Free energy of the spin-½ XXZ model on the prismatic pentagonal lattice at T = 6

The infinite prismatic pentagonal lattice has sites A, B and C in each cell (x,y). The bonds are A–B, A–B(−1,0), A–C(0,−1), B–C, C–C(1,0) and their translates, where a bare letter means cell 0. Each site has Pauli matrices X, Y, Z, and H is the sum of −XᵢXⱼ − YᵢYⱼ + 2 ZᵢZⱼ over bonds. Bound f = −T ln tr e^(−H/T) per site.

Bounds are rounded outwards (lower ones down, upper ones up). Gaps and their scale Δ come from the printed numbers, and Δ is rounded up.

Cover the lattice with copies of a tile of N sites. The product of their Gibbs states gives Nf ≤ −T ln tr e^(−H_tile/T) + ⟨cut bonds⟩ (Gibbs–Bogoliubov). For a lower bound, put bonds related by H's symmetries in one class, and divide each coupling in the tile by the share of its class that the tiles keep. H is then the mean of that tiling's symmetric images, and as f is concave in H, Nf is at least the scaled tile's free energy.

The tile 1 = A, 2 = B, 3 = C has these levels, with Sᶻ = ΣZᵢ/2.
Sᶻ = ±1/2: on ↑↑↓, ↑↓↑, ↓↑↑, [0, −2, 0; −2, −4, −2; 0, −2, 0] gives −2 − 2√3, 0, −2 + 2√3
Sᶻ = ±3/2: 4
The trace is 2e^(0.91068) + 2 + 2e^(−0.2440) + 2e^(−2/3) ≈ 9.5658, and the cut bonds average zero, so f ≤ −4.5163. It lacks a class of bond, and so gives no lower bound.

These are the bounds from the most compact tiles found, with times that leave out that search.
N | bonds kept | f ≥ | f ≤ | time
3 | 2 of 5 | – | −4.5163 | <0.01 s
6 | 6 of 10 | −5.5871 | −4.6808 | 0.03 s
9 | 10 of 15 | −5.4044 | −4.7343 | 0.08 s
12 | 14 of 20 | −5.3562 | −4.7610 | 3 s

Now order the sites by y, then x, then letter. Give each a shield, a few earlier sites, and let h be its bonds to earlier sites. By strong subadditivity, f is at least the mean over sites of ⟨h⟩ − T[S(site and shield) − S(shield)]. Each term alone is at least −T ln λmax(R), where R is e^(−h/T) traced over the site.
A has the earlier neighbours B(−1,0), C(0,−1), and R has eigenvalues 2.000, 2.287, 2.640 (×2). Its shield then grows by C(−1,0), C(1,−1), C(2,−1).
B has the earlier neighbour A, and R = 2.190. Its shield then grows by C(−1,0), C(1,−1), C(2,−1), C(3,−1).
C has the earlier neighbours B, C(−1,0), and R has eigenvalues 2.000, 2.287, 2.640 (×2). Its shield then grows by C(2,−1), C(1,−1), C(3,−1).
So −2 ln(2.640 × 2.190 × 2.640) gives f ≥ −5.46. The Markov entropy decomposition instead minimizes that mean over density matrices that agree wherever their images under H's symmetries overlap, with shields grown to k sites. Its gap to the best tiling's f ≤ −4.7610 is given relative to Δ = 0.873, the most that the best lower bound lets f lie below −T ln 2.
k | unknown averages | f ≥ | gap/Δ | time
1 | 10 | −5.3220 | 64% | 0.2 s
2 | 10 | −5.0892 | 38% | 0.1 s
3 | 47 | −5.0398 | 32% | 0.2 s
4 | 146 | −5.0321 | 31% | 0.4 s
5 | 659 | −5.0317 | 31% | 3 s

These are some uncertified averages in the density matrices that attain those bounds.
average | k = 1 | k = 2 | k = 5
⟨XX⟩ on A, B | 0.209 | 0.222 | 0.206
⟨ZZ⟩ on A, B | −0.467 | −0.342 | −0.320
⟨XX⟩ on A, C(0,−1) | 0.209 | 0.225 | 0.197
⟨ZZ⟩ on A, C(0,−1) | −0.486 | −0.346 | −0.312
⟨XX⟩ on C, C(1,0) | 0.209 | 0.208 | 0.197
⟨ZZ⟩ on C, C(1,0) | −0.489 | −0.284 | −0.312
⟨ZZ⟩ on B(−1,0), C(0,−1) | 0.727 | 0.309 | 0.067
⟨ZZ⟩ on B, C(−1,0) | 0.745 | −0.031 | 0.063

For comparison, the high-temperature series −T ln 2 − 5T⁻¹ − (10/3)T⁻² + (29/2)T⁻³ is no bound. It is set beside the bounds on f here.
T | k = 4 ≥ | tiles ≤ | series
24 | −16.850 | −16.784 | −16.849
12 | −8.753 | −8.620 | −8.749
6 | −5.033 | −4.761 | −5.018
3 | −3.693 | −3.162 | −3.579
3/2 | −3.522 | −2.643 | −1.558